Using the spin of an open shell in a 2-RDM bound: 5 electrons in 6 orbitals of the radical cation of fulminic acid

CHNO⁺, the radical cation of fulminic acid (SMILES C#[N+][O-]). It lies along z. Bond lengths in Å: C–N 1.18; N–O 1.14. We keep 5 electrons in 6 localized ROHF/cc-pVDZ orbitals of the doublet, and freeze the other 16. Filled in the mean field: 1 = πy(C–N–O), 2 = px(O). Half filled: 3 = py(C) − py(O). Empty: 4 = πy*(C–N), 5 = outer px(O), 6 = outer πy(N–O). Outer orbitals lie beyond the valence shells.

H = Σ h_pq E_pq + ½ Σ (pq|rs)(E_pq E_rs − δ_qr E_ps), where E_pq = a_p†a_q + b_p†b_q, and a and b annihilate up and down electrons. Our bounds are for this finite model, defined by these rounded integrals, with h_pq = h_qp, (pq|rs) = (qp|rs) = (rs|pq) and all others zero. Repulsion integrals under 10 were replaced by their mean field. All energies are in millihartree.
h11 = −2792, h22 = −3090, h33 = −2804, h44 = −1897, h55 = −1427, h66 = −1466, h13 = 380, h14 = 191, h16 = 244, h25 = 431, h34 = 333, h36 = −307, h46 = 110
(11|11) = 553, (11|22) = 433, (11|33) = 451, (11|44) = 473, (11|55) = 371, (11|66) = 411, (22|22) = 739, (22|33) = 599, (22|44) = 333, (22|55) = 605, (22|66) = 517, (33|33) = 606, (33|44) = 379, (33|55) = 502, (33|66) = 508, (44|44) = 527, (44|55) = 287, (44|66) = 322, (55|55) = 545, (55|66) = 458, (66|66) = 476
(12|12) = 10, (13|13) = 114, (14|14) = 105, (16|16) = 42, (23|23) = 28, (25|25) = 126, (26|26) = 12, (34|34) = 88, (35|35) = 12, (36|36) = 92, (46|46) = 22, (56|56) = 22
(11|13) = 22, (11|14) = −104, (11|16) = −68, (11|25) = −58, (11|34) = −43, (11|36) = 22, (22|13) = −148, (22|14) = −25, (22|16) = −68, (22|25) = −177, (22|34) = −129, (22|36) = 132, (22|46) = −49, (33|13) = −121, (33|16) = −73, (33|25) = −138, (33|34) = −106, (33|36) = 124, (33|46) = −48, (44|13) = 72, (44|14) = −17, (44|16) = −60, (44|25) = −39, (44|34) = 45, (55|13) = −116, (55|14) = −22, (55|16) = −46, (55|25) = −114, (55|34) = −105, (55|36) = 93, (55|46) = −36, (66|13) = −99, (66|14) = −36, (66|16) = −43, (66|25) = −94, (66|34) = −99, (66|36) = 79, (66|46) = −30
(12|23) = −14, (12|56) = 11, (13|14) = −13, (13|25) = 55, (13|34) = 75, (13|36) = −68, (13|46) = 30, (14|16) = 16, (14|34) = 46, (14|36) = 16, (14|46) = −28, (16|25) = 42, (16|34) = 20, (16|36) = −35, (23|56) = −19, (25|34) = 44, (25|36) = −81, (25|46) = 27, (26|35) = −11, (34|36) = −48, (36|46) = −33

How cheaply can we narrow the window on the energy E of the lowest doublet, and how much comes from its spin alone? The variational 2-RDM (two-electron reduced density matrix) lower bound, or bootstrap, is a semidefinite program. Its unknowns are the one- and two-body moments (expectation values), and it minimizes ⟨H⟩ under conditions that the true state meets. The moments that it finds, the minimizer, need not be those of any state. They can be taken real, and averaged over spin rotations and the changes of orbitals' signs that leave H unchanged. For an open shell, averaging over rotations makes the program smaller but the bound weaker. We start with the sum rules ⟨N⟩ = 5, ⟨E_pq N⟩ = 5⟨E_pq⟩ and ⟨S²⟩ = ¾, and with ⟨O†O⟩ ≥ 0 for every O that removes two electrons (the P condition), adds two (Q) or moves one (G). Our plan from the start is to take the state with Sz = S in place of the average over rotations. In the first step we compare that with some cheap conditions, and then we set a target for the gap. At each later step we try further conditions, going on to larger ones, up to a limit, if none gains much. We shortlist them by their results, and from that list keep the cheapest that meets the target, or else the cheapest that gains at least two thirds as much as the best.

For orbital 1, say, α1 = a1†a1, β1 = b1†b1, α1′ = 1 − α1, n1 = E11, m1 = 2 − n1, q1 = n1 − 1, S1 is its spin, and z1, s1 and d1 project on zero, single and double occupation. A configuration lists the number of electrons in each orbital. The upper bound comes from a trial state, here the lowest doublet eigenvector, at −9654.617. Its main configurations, with their weights rounded down, are 221000 94.0%, 121100 2.6%, 021200 0.93%, 220100 0.91%, 122000 0.36%, 121001 0.17%. Numbers are computed in floating point unless they are called proved. Proved bounds are rounded outwards. Unproved energies and gains can be off by 1 in their last digit, as we round them so that they add up. Working uses the printed numbers, an expectation value given without working uses the unrounded moments, and a 0 may be a small number rounded.

Step 1. P, Q and G give −9660.656, which leaves a gap of 6.039. We show a few of the moments, rounded, in units of 10⁻⁴. We mostly pick ones that differ a lot from the trial state's, or that a test below depends on.
moment | meaning | trial state | minimizer
m2 | holes in px(O) | 74 | 175
m1m2 | holes in πy(C–N–O) times holes in px(O) | 22 | 180
m1n4 | holes in πy(C–N–O) times electrons in πy*(C–N) | 694 | 846
m1q3 | holes in πy(C–N–O) times excess electrons in orbital 3 | 41 | 84
S1·S2 | spin correlation of πy(C–N–O) and px(O) | 0 | 28
S2·S4 | spin correlation of px(O) and πy*(C–N) | 0 | 36
E41² | a pair from πy(C–N–O) to πy*(C–N) | −1886 | −2193
Against the trial state, the minimizer changes the terms of H that move no electrons by +7.03. Among the others, it saves most on moving a pair from πy(C–N–O) to πy*(C–N) (−3.22), then an electron from πy(C–N–O) to outer πy(N–O) (−1.75), then two electrons from px(O) and orbital 3 to outer px(O) and outer πy(N–O) (−1.67).

In this step we search separately for inequalities that involve the total spin, and reserve up to two numbered tests for them, even if other kinds of test promise more. To find the other numbered tests, we scan thousands of simple inequalities and equations at the minimizer, and pick a few that it breaks, favouring short ones with a large estimated gain.

(1) Let T = S2 + S5, the spin of px(O) and outer px(O), and R = S − T. They must couple to spin ½, so T·S = ½(S² + T² − R²) is 0 if T² = 0, and otherwise has these ranges: T² = ¾, −¼ to ¾; T² = 2, −½ to 1. So T² − T·S ≥ 0.
⟨T·R⟩ = ⟨S1·S2 + S2·S3 + S2·S4 + S2·S6 + S1·S5 + S3·S5 + S4·S5 + S5·S6⟩ = 28 + 15 + 36 + 7 + 10 + 12 + 7 + (−10) = 105
With T·S = T² + T·R, ⟨T² − T·S⟩ = ⟨−T·R⟩ = −105, which is impossible. The trial state gives 0.3.

(2) An odd number of electrons in πy(C–N–O), orbital 3 and πy*(C–N) leaves a net spin. With Y = m1 − q3 − n4 and T = S1 + S3 + S4, Y + 2Tz is odd, so its square is at least 1, and averaging over rotations gives 3Y² + 4T² ≥ 3.
⟨Y²⟩ = ⟨1 + m1 + n4 + 2 z1 − s3 + 2 d4 − 2 m1q3 − 2 m1n4 + 2 q3n4⟩ = 10000 + 561 + 605 + 2(176) − 9807 + 2(178) − 2(84) − 2(846) + 2(−35) = 137
⟨T²⟩ = ⟨¾ s1 + ¾ s3 + ¾ s4 + 2 S1·S3 + 2 S1·S4 + 2 S3·S4⟩ = ¾(208) + ¾(9807) + ¾(248) + 2(−159) + 2(35) + 2(−97) ≈ 7255
⟨3Y² + 4T² − 3⟩ = 3(137) + 4(7255) − 30000 = −569, which is impossible. The trial state gives 124.

(3) While px(O) holds one electron, the other orbitals have spin 0 or 1, to make ½ in all. Then S2·S = ½(S² + S2² − (S − S2)²) is ¾ or −¼. So S2·S ≤ ¾ s2.
⟨S2·S⟩ = ⟨¾ s2 + S1·S2 + S2·S3 + S2·S4 + S2·S5 + S2·S6⟩ = ¾(124) + 28 + 15 + 36 + (−35) + 7 = 144
⟨¾ s2 − S2·S⟩ = ¾(124) − 144 = −51, which is impossible. The trial state gives 26.3. Mixing in 51/77.3 ≈ 66% of the trial state would repair it, so alone it can close at most that much of the gap.

Erdahl's T1 condition is ⟨O†O + OO†⟩ ≥ 0 for any sum O of products of three annihilators. The three-body terms cancel. T2 is like T1, but for products of a creator followed by two annihilators. T2′ extends T2 by letting each of its two squares add its own single annihilators, on any of the same orbitals, to O. Braces limit O to some orbitals. Three sets in braces give the orbitals for each of O's three factors. Doublet or quartet limits O to that spin. We can ask that a few orbitals have a positive reduced density matrix, with only the electron numbers and spins that the other orbitals can complete. Its higher moments are new unknowns, shared with any other condition on those orbitals.
A condition's cost is its number of Lagrange multipliers: one for an equation or inequality, and r(r + 1)/2 for each spin block with r rows, which makes 2034 for P, Q and G. Its least eigenvalue is that of its matrix at the current minimizer, in the moments' units, with a row for each distinct product of operators. Its gain is the rise in the bound when we add it and solve again. A density matrix has a row for each allowed state. Higher moments are chosen to make the least eigenvalue as large as possible, even where kept conditions share them.
Instead of averaging over rotations, we can take the member |ψ⟩ of the multiplet with Sz = S. Its up and down moments are then separate unknowns, the sum rules say that N↑ − 3, N↓ − 2 and S₊ = Σ a_p†b_p annihilate it, and each block has one change in Sz instead of one spin.
To search for good orbitals for a type of condition, we estimate the gains of many choices, solve with up to three of the most promising, and list the best. Other candidates may just take the orbitals of a numbered test. In all we solve with 14 conditions, and list 11.
condition | cost | least eigenvalue | gain
(1) alone | 1 | – | 0.928
(3) alone | 1 | – | 0.254
(3) for every choice of orbitals | 6 | – | 0.254
(1) for every choice of orbitals | 15 | – | 0.928
(2) for every choice of orbitals | 20 | – | 0.350
density matrix of {1,3,4} | 104 | −6.4 | 1.600
T1 on {1,6}{3,4}{1,3,4} | 115 | −42 | 1.532
doublet T2 on {1,3,4}†{1,4}{3,4} | 231 | −70 | 0.792
T2′ on {1,3,4}†{1,4}{1,3,4} | 510 | −89 | 1.442
T1 on {1,2,3,4,6} | 875 | −58 | 2.463
P, Q and G for Sz = S | 5772 | – | 4.506
Taking Sz = S gains most in this table, but we put a low cap on the others' cost. Adding all of T1 instead would gain 3.144 at a cost of 2695. As planned, we take Sz = S from now on, and the gap falls to 1.533. We set a target of 0.3.

Step 2. The unit is now 10⁻⁵.
moment | meaning | trial state | minimizer
m2 | holes in px(O) | 745 | 1152
m1m2 | holes in πy(C–N–O) times holes in px(O) | 223 | 790
α1 − β1 | spin density of πy(C–N–O) | 2084 | 1938
α2 − β2 | spin density of px(O) | 21 | 329
E62E53 | electrons from px(O) to outer πy(N–O) and from orbital 3 to outer px(O) | −1752 | −742

(4) In a doublet, the spins of πy*(C–N) and outer πy(N–O) are correlated equally along every axis, since S4·S6 − 3 S4z S6z has spin 2, which can't couple ½ to ½.
⟨S4·S6 − 3 S4z S6z⟩ = ⟨−½ α4α6 + ½ β4α6 + ½ α4β6 − a4†b6†b4a6 − ½ β4β6⟩ = −½(84) + ½(30) + ½(50) − 21 − ½(24) = −35, which is impossible.

(5) This tests the amplitude for moving an electron from πy(C–N–O) to orbital 3 with the T2 operators u = a1†a2a5 and v = b3†b2a5, writing (u,v) for ⟨u†v + vu†⟩.
(u,u) = ⟨α1′α2α5 + α1α2′α5′⟩ = ⟨α2′ − α1′α2′ + α1′α5 − α2′α5⟩ = 412 − 93 + 72 − 405 = −14, which is already impossible
(v,v) = ⟨β2β3′α5 + β2′β3α5′⟩ = ⟨α5 + β2′β3 − β2′α5 − β3α5⟩ = 405 + 354 − 214 − 109 = 436
(u,v) = ⟨a2†b3†b2a1⟩ = 99
For O = 5u − v, (O,O) = 25(−14) + 436 − 10(99) = −904, which is impossible. The trial state gives 229. So alone it can close at most 904/1133 ≈ 80% of the gap.

Spin-resolved P, Q and G count only the part of O|ψ⟩ whose spin equals its Sz = M ≥ 0. With O′ = [S₊, O] and O″ = [S₊, O′], its squared norm is ⟨O†O⟩ − ⟨O′†O′⟩/(2M + 2) + ⟨O″†O″⟩/(2(2M + 2)(2M + 3)). The quadrupole sum rules say that all two-body operators of spin 2 have zero expectation in a doublet.
We solve with 11 conditions, and list 9.
condition | cost | least eigenvalue | gain
(5) alone | 1 | – | 0.011
(5) with any coefficients | 3 | −35 | 0.012
T1 on {1,3,4} | 92 | −69 | 0.043
T2 on {1,2} | 116 | 332 | 0.000
quadrupole sum rules | 120 | – | 0.197
T2 on {3,4}†{3,4}{1,3,4} | 548 | −87 | 0.105
spin-resolved Q | 786 | −76 | 0.047
spin-resolved P | 786 | −77 | 0.124
spin-resolved G | 3294 | −159 | 0.648
We keep spin-resolved G, and the gap falls to 0.885.

Step 3. The unit is now 10⁻⁴.
moment | meaning | trial state | minimizer
m2 | holes in px(O) | 74 | 101
m2q3 | holes in px(O) times excess electrons in orbital 3 | −8 | 10
α2 − β2 | spin density of px(O) | 2 | 20
α3 − β3 | spin density of orbital 3 | 9443 | 9420
E62E53 | electrons from px(O) to outer πy(N–O) and from orbital 3 to outer px(O) | −175 | −102

(6) X = α3 + α5 − α2′ takes integer values, so X(X − 1) ≥ 0.
⟨½X(X − 1)⟩ = ⟨α2′ − α2′α3 − α2′α5 + α3α5⟩ = 41 − 33 − 38 + 28 = −2, which is impossible. The trial state gives 0.

We solve with 10 conditions, and list 8.
condition | cost | least eigenvalue | gain
(6) for every choice of orbitals | 20 | – | 0.016
T2 on {1,2} | 116 | 21 | 0.000
quadrupole sum rules | 120 | – | 0.164
density matrix of {2,3,5} | 218 | – | 0.021
T2 on {1,3,4}†{6}{1,3} | 384 | −1.8 | 0.009
T1 on {1,3,4,6} | 620 | −7.6 | 0.334
spin-resolved P | 786 | −2.7 | 0.046
spin-resolved Q | 786 | −1.0 | 0.009
We keep T1 on {1,3,4,6}, and the gap falls to 0.551.

Step 4. The unit is now 10⁻⁵.
moment | meaning | trial state | minimizer
m2 | holes in px(O) | 745 | 858
α3 − β3 | spin density of orbital 3 | 94426 | 94299
α4 − β4 | spin density of πy*(C–N) | 3232 | 3289
S2·S6 | spin correlation of px(O) and outer πy(N–O) | 16 | 38
E62E53 | electrons from px(O) to outer πy(N–O) and from orbital 3 to outer px(O) | −1752 | −1082
Against the trial state, the minimizer changes the terms of H that move no electrons by +1.32. Among the others, it saves most on moving two electrons from px(O) and orbital 3 to outer px(O) and outer πy(N–O) (−0.36), then an electron from πy(C–N–O) to πy*(C–N) (−0.26), then a pair from πy(C–N–O) to outer πy(N–O) (−0.26).

(7) In a doublet, the spins of πy(C–N–O) and outer πy(N–O) are correlated equally along every axis, since 3 S1z S6z − S1·S6 has spin 2, which can't couple ½ to ½.
⟨3 S1z S6z − S1·S6⟩ = ⟨−½ α1′α6 + ½ β1′α6 + ½ α1′β6 + a1†b6†b1a6 − ½ β1′β6⟩ = −½(126) + ½(173) + ½(36) + 11 − ½(115) = −5, which is impossible.

We solve with 26 conditions, and list 12. From a long list like this one we also drop some at random, but never the best of all.
condition | cost | least eigenvalue | gain
T2 on {2,5} | 116 | −1.1 | 0.000
quadrupole sum rules | 120 | – | 0.062
T1 on {1,2,3,5} | 620 | −10 | 0.007
spin-resolved Q | 786 | −8.6 | 0.004
spin-resolved P | 786 | −16 | 0.018
density matrices of {1,2,5}, {1,3,6}, {2,4,5} and {2,5,6} | 872 | – | 0.046
T2 on {2,5,6} | 1422 | −10 | 0.016
T2 on {1,2,5,6}†{5}{2,3,6} | 1488 | −12 | 0.025
T2′ on {2,5,6} | 1896 | −10 | 0.017
T1 on {1,2,3,5,6} | 2660 | −42 | 0.058
T2 on {1,3,4,6} | 8432 | −22 | 0.080
all of T1 | 8610 | −57 | 0.205
We keep all of T1, and the gap falls to 0.346.

Step 5.
moment | meaning | trial state | minimizer
m2 | holes in px(O) | 745 | 819
α3 − β3 | spin density of orbital 3 | 94426 | 94319
α4 − β4 | spin density of πy*(C–N) | 3232 | 3281
S2·S5 | spin correlation of px(O) and outer px(O) | −275 | −289
E62E53 | electrons from px(O) to outer πy(N–O) and from orbital 3 to outer px(O) | −1752 | −1552

(8) This tests the amplitude for moving two electrons from px(O) and outer πy(N–O) to orbital 3 and outer px(O) with the T2 operators u = b5†a2a5 and v = b6†a3a5.
(u,u) = ⟨α2α5β5′ + α2′α5′β5⟩ = ⟨α5 − α2′α5 + α2′β5 − α5β5⟩ = 0.5
(v,v) = ⟨α3α5β6′ + α3′α5′β6⟩ = ⟨β6 + α3α5 − α3β6 − α5β6⟩ = 294.7
(u,v) = ⟨−a3†b5†b6a2⟩ = −27.7
For O = 10u + v, (O,O) = 100(0.5) + 294.7 + 20(−27.7) ≈ −209, which is impossible. The trial state gives 108.

condition | cost | least eigenvalue | gain
quadrupole sum rules | 120 | – | 0.028
T2 on {5,6}†{5}{2,3} | 176 | −2.1 | 0.002
spin-resolved Q | 786 | −1.8 | 0.002
spin-resolved P | 786 | −3.9 | 0.008
T2 on {1,3,4}†{3,4}{1,3,4,6} | 2892 | −2.5 | 0.000
T2 on {1,3,4,6} | 8432 | −8.8 | 0.031
T2 on {2,3,5,6} | 8432 | −3.6 | 0.009
T2′ on {1,3,4,6} | 9912 | −13 | 0.051
We keep T2′ on {1,3,4,6}, and the gap falls to 0.295.

That meets the target. All three spin-resolved conditions and the quadrupole sum rules, in place of our additions, would leave 0.686. Leaving out each addition in turn would lose 0.033, 0.000, 0.153 and 0.051. So T1 on {1,3,4,6}, the costliest that the target can spare, could now be dropped, which would save 620 and leave a gap of 0.295. For comparison, P, Q and G for Sz = S would leave 0.391 with all of T1 at a cost of 8610, or 0.023 with all of T2′ at a cost of 109632.

For the conditions that we kept, the Lagrange multipliers write H as a constant plus terms with nonnegative expectation values (a sum-of-squares certificate, too long to print). Rounding them and the trial state, checking in exact arithmetic and rounding the result outwards proves −9654.912 ≤ E ≤ −9654.617.
Evaluating the certificate in the trial state shows where the remaining gap is, rounded so as to add up: 0.029 in P, 0.008 in G, 0.142 in spin-resolved G, 0.074 in all of T1 and 0.042 in T2′ on {1,3,4,6}. The other conditions have under 0.001 each.